A Delsarte–Yudin test of orthogonal simplices with 6 and 9 vertices as a ground state of 1/r² on S¹²

N = 15 classical particles lie on the unit sphere in ℝ¹³, and r is the chord between two. The energy E sums 1/r² over all 105 pairs, and E₀ is its minimum. The candidate is the vertices of regular simplices of 6 and 9 points, centred at 0 in mutually orthogonal subspaces.

Bounds are rounded outwards (lower ones down, upper ones up). Unlike other decimals, differences from a bound (also as percentages) use its printed value, and shares of the slack are rounded so that they add up.

The simplices contain 15 pairs with inner product −1/5 and 36 pairs with inner product −1/8, and the other 54 pairs are orthogonal.

With t = x·y = 1 − r²/2, a pair has f(t) = 1/(2 − 2t). The zonal polynomials of S¹² are P₁ = t, P₂ = (13t² − 1)/12, P₃ = (5t³ − t)/4, P₄ = (85t⁴ − 30t² + 1)/56, P₅ = (323t⁵ − 170t³ + 15t)/168, … Decimals are calculated from unrounded values, and then rounded.
t | partners n (mean) | f | P₂ | P₃ | P₄ | P₅
−1/5 | 2 | 5/12 | −1/25 | 1/25 | −1/875 | −227/21875
−1/8 | 24/5 | 4/9 | −17/256 | 59/2048 | 323/32768 | −2423/262144
0 | 36/5 | 1/2 | −1/12 | 0 | 1/56 | 0
So E/N = ½ Σ n f = 197/60. The candidate's structure factors S_k = 1 + Σ n P_k are S₁ = 0, S₂ = 1/800, S₃ = 7797/6400, S₄ = 1.1736, S₅ = 0.93488, so it's a 1-design. Any configuration's S_k are sums of squares, and for h = Σ c_k P_k,
2E/N = 15c₀ − h(1) + Σ n (f − h) + Σ_(k≥1) c_k S_k.
A bound needs h ≤ f and c₁, c₂, … ≥ 0.

Interpolating f at its own −1/5, −1/5, −1/8, −1/8, 0, 0 gives Newton coefficients 5/12, 25/72, 25/81, 200/729, 200/729, 200/729, and h = 41351/75816 + (304973/495720) P₁ + (65395/107406) P₂ + (70891/138510) P₃ + (1232/4131) P₄ + (11200/78489) P₅. It proves E₀/N ≥ 2.7294, and misses the candidate by (c₂S₂ + c₃S₃ + c₄S₄ + c₅S₅)/2 ≈ 0.554.

In an ideal 2-design, the 14 partners would have Σt = −1, Σt² = 2/13. Radau quadrature puts them at −1 and the root of 169t + 11, that is at −1, −0.0651, with weights 0.09, 13.91. Let h touch f nearby. The divided differences of f at −1, −1/15, −1/15 are
order 0: 1/4, 15/32, 15/32
order 1: 15/64, 225/512
order 2: 225/1024
Newton's products expand as
t + 1 = 1 + P₁
(t + 1)(t + 1/15) = 28/195 + (16/15) P₁ + (12/13) P₂
So h = 1717/3328 + (15/32) P₁ + (675/3328) P₂. The slack f − h = (225/1024)(t + 1)(t + 1/15)²/(1 − t) is nonnegative on [−1, 1). Hence E₀/N ≥ (15c₀ − h(1))/2 = (15 × 1717/3328 − 19/16)/2, and
3.27569 ≤ E₀/N ≤ 3.28334.

These bounds differ by 0.00765, which is 1.3% of the 0.567 saved over random positions. Of the slack, 34.1% comes from t = −1/5, 18.3% from t = −1/8, 46.0% from t = 0 and 1.6% from S₂. The best of 100 numerical descents has the candidate's energy, to 0.01% of the gap, so its optimality is left open here.

Lower degrees give 3.266 (degree 1, contacts at −0.071).